Particular solutions in a notched quadrilateral

The vertices are A(0, 0), B(5, 1), C(3, 4) and D(2, 2), anticlockwise. Enclose the lowest eigenvalues of the continuum −∇² with hard walls.

Bounds are rounded outwards (lower ones down, upper ones up), and the relative error ε is rounded up.

In polar coordinates about a corner, with θ = 0 on the next side and continuous across the polygon, write [ν] = J_ν(1.84r) sin νθ. If ν is a multiple of 180°/angle, this vanishes on both adjacent sides. The sum u of the terms below solves −∇²u = 1.84²u exactly, and is fitted to be small on the walls. Every fit starts from an accurate finite-element estimate of the level.

corner | angle | terms | r, θ at (3.2, 1.8) | value there
A | 33.69° | 0.1[5.343] | 3.672, 18.0° | 0.0364
B | 67.62° | 0.12[2.662] + 0.04[5.324] + 0.03[7.986] | 1.970, 32.3° | 0.0536
C | 60.26° | −0.27[2.987] − 0.15[5.975] | 2.209, 31.8° | −0.1152
D | 198.43° | 1.52[0.907] − 0.6[1.814] − 0.18[2.721] + 0.8[3.628] + 0.35[4.535] − 1.16[5.443] + 0.28[6.350] − 1.63[7.257] | 1.217, 125.5° | 1.0291

side | u at its midpoint, corner by corner | proved bound on its size along the side
AB | −0.0335 + 0.0246 = −0.0089 | 0.019
BC | 0.0110 − 0.0049 = 0.0061 | 0.0077
CD | −0.0165 + 0.0158 = −0.0007 | 0.0051
DA | −0.0245 + 0.0243 = −0.0002 | 0.0028

On the disc of radius 1.05 about (3.2, 1.8), the angular mean of u is 1.0039 J₀(1.84r), whose square integrates to 1.0039²π×1.05²(J₀² + J₁²), with J₀ = 0.2632 and J₁ = 0.5802 at the rim. So ‖u‖ ≥ 1.19. Then ε = (wall maximum)√area/‖u‖ ≤ 0.019√7.5/1.19 ≤ 0.044, and Moler–Payne puts a level between 1.84²/(1 ± ε), in [3.24, 3.55]. It is λ₁, since finite elements prove λ₂ ≥ 6.94. Longer sums, with the wavenumber refitted, give:

terms | relative error ε | lower | upper | time
16 | 0.0086 | 3.365 | 3.425 | 0.1 s
24 | 0.00093 | 3.3926 | 3.3990 | 0.1 s
32 | 0.00017 | 3.3952 | 3.3964 | 0.2 s
40 | 4.0×10⁻⁵ | 3.39565 | 3.39593 | 0.2 s
48 | 1.3×10⁻⁵ | 3.395744 | 3.395833 | 0.3 s

With one corner left out and all 32 terms placed at the others, ε is 0.045 without D (ν = 0.907), 0.00015 without A (ν = 5.343), 0.00011 without C (ν = 2.987) and 8.6×10⁻⁵ without B (ν = 2.662).

Higher levels are enclosed in the same way, and numbered by finite-element bounds on their neighbours.

level | the one before ≤ | the next ≥ | ε, 48 terms | enclosure
2 | 3.40 | 8.35 | 5.7×10⁻⁵ | 7.01143 to 7.01224
3 | 7.02 | 11.1 | 3.3×10⁻⁵ | 8.44862 to 8.44919
4 | 8.45 | 14.3 | 2.6×10⁻⁵ | 11.30463 to 11.30522